A ground-state bootstrap for a spin-½ chain of period two with XYY, YYZ, YZY, XZ and X terms

Each cell n ∈ ℤ has two spins ½, with Pauli matrices (Xₙ, Yₙ, Zₙ) and (X′ₙ, Y′ₙ, Z′ₙ), and

H = Σₙ [XₙY′ₙYₙ₊₁ + 0.5 YₙY′ₙZₙ₊₁ − 0.5 (YₙZ′ₙYₙ₊₁ + XₙZ′ₙ) − 1.5 X′ₙ].

Without a trial state, bound ⟨XₙZ′ₙ⟩ and the energy per cell, e, in every translation-invariant ground state.

Bounds are rounded outwards (lower ones down, upper ones up). Widths and percentages come from the printed bounds.

A ground state is stationary and no local operator A can lower its energy, so ⟨[H, A]⟩ = 0 and ⟨A†[H, A]⟩ ≥ 0. For example,

[H, Xₙ] = 2i(−Xₙ₋₁Y′ₙ₋₁Zₙ + 0.5Yₙ₋₁Y′ₙ₋₁Yₙ + 0.5Yₙ₋₁Z′ₙ₋₁Zₙ − 0.5ZₙY′ₙZₙ₊₁ + 0.5ZₙZ′ₙYₙ₊₁),
[H, Zₙ] = 2i(0.5YₙZ′ₙ + Xₙ₋₁Y′ₙ₋₁Xₙ − 0.5Yₙ₋₁Z′ₙ₋₁Xₙ + 0.5XₙY′ₙZₙ₊₁ − 0.5XₙZ′ₙYₙ₊₁ − YₙY′ₙYₙ₊₁),
[H, X′ₙ] = 2i(−0.5XₙY′ₙ − XₙZ′ₙYₙ₊₁ − 0.5YₙY′ₙYₙ₊₁ − 0.5YₙZ′ₙZₙ₊₁),
[H, Z′ₙ] = 2i(1.5Y′ₙ + XₙX′ₙYₙ₊₁ + 0.5YₙX′ₙZₙ₊₁).

A semidefinite program over locally translation-invariant density matrices on four spins (ordered 1, 1′, 2, …) gives only ⟨XₙZ′ₙ⟩ ≥ −1. Each line adds one equation, or the real part of one inequality, rescaled and with its strings translated to the origin. It was picked for its gain and brevity, from up to 12 violated ones tried at that step. Its value at the previous optimum and the program's new bound follow. Any last steps that gained almost nothing are left out.
- A = Y′₁ + iZ′₁: ⟨6X′₁ + X₁Z′₁ − 2X₁Y′₁Y₂ − Y₁Y′₁Z₂ + Y₁Z′₁Y₂⟩ ≥ 6 (was −1.00), and now ⟨XₙZ′ₙ⟩ ≥ −0.445.
- A = X₁Y′₁: ⟨X′₁ − 3X₁Z′₁ − Z₁Z₂ − 2X₁Y′₁Z₂Y′₂ + Y₁Y′₁Y₂Y′₂ + Y₁Z′₁Z₂Y′₂⟩ = 0 (was 1.87), and now ⟨XₙZ′ₙ⟩ ≥ −0.270.
- A = Y₁Z′₁: ⟨Z₁ − 3Y₁Y′₁ − X′₁Z₂ + Y₁Y′₁X₂Z′₂⟩ = 0 (was 0.61), and now ⟨XₙZ′ₙ⟩ ≥ −0.256.
- A = Y′₁: ⟨3Z′₁ − X₁X′₁ − Y₁X′₁Y₂⟩ = 0 (was 0.48), and now ⟨XₙZ′ₙ⟩ ≥ −0.251.

Starting afresh from ⟨XₙZ′ₙ⟩ ≤ 1:
- A = Y′₁ + iZ′₁: ⟨6X′₁ + X₁Z′₁ − 2X₁Y′₁Y₂ − Y₁Y′₁Z₂ + Y₁Z′₁Y₂⟩ ≥ 6 (was 1.00), and now ⟨XₙZ′ₙ⟩ ≤ 0.669.
- A = X₁Y′₁: ⟨X′₁ − 3X₁Z′₁ − Z₁Z₂ − 2X₁Y′₁Z₂Y′₂ + Y₁Y′₁Y₂Y′₂ + Y₁Z′₁Z₂Y′₂⟩ = 0 (was −1.38), and now ⟨XₙZ′ₙ⟩ ≤ 0.565.

Starting afresh from e ≤ 2.381:
- A = Y′₁ + iZ′₁: ⟨6X′₁ + X₁Z′₁ − 2X₁Y′₁Y₂ − Y₁Y′₁Z₂ + Y₁Z′₁Y₂⟩ ≥ 6 (was −6.76), and now e ≤ −1.499.

The state may be averaged over complex conjugation and over the Pauli strings that commute with H, which settles many equations. With the remaining ones that fit the window (for single strings A within it), and the inequalities of all A on k adjacent spins, the bounds are as follows. Widths are those of e, relative to the estimate |e| ≈ 2.18206 from the trial state below.

spins | k | equations | ⟨XₙZ′ₙ⟩ | e | width / |e| | time
3 | 1 | 2 | −0.400 to 0.703 | −2.382 to −1.499 | 40% | 0.08 s
4 | 1 | 7 | −0.220 to 0.561 | −2.308 to −1.499 | 37% | 0.1 s
5 | 3 | 44 | 0.106 to 0.322 | −2.1963 to −1.909 | 13% | 2 s

A matrix-product state of bond dimension 32 has ⟨XₙZ′ₙ⟩ = 0.1530 and proves e ≤ −2.18206. On five spins:

conditions | ⟨XₙZ′ₙ⟩
equations only | −0.639 to 0.615
equations, k = 1 | −0.017 to 0.413
equations, k = 2 | 0.037 to 0.392
equations, k = 3 | 0.106 to 0.322
e ≤ −2.18206 only | 0.029 to 0.334
equations, k = 3, e ≤ −2.18206 | 0.133 to 0.230

The interval from commutators, of width 0.216, is 1.4 times narrower than the one from the trial energy, of width 0.305. On five spins positivity alone gives e ≥ −2.2046, and commutators raise that to −2.1963, closing about 37% of its gap to −2.18206. Without a trial state, the best bounds are 0.106 ≤ ⟨XₙZ′ₙ⟩ ≤ 0.322 and −2.1963 ≤ e ≤ −1.909. They come from the first table's row for five spins. The programs' certificates are not printed.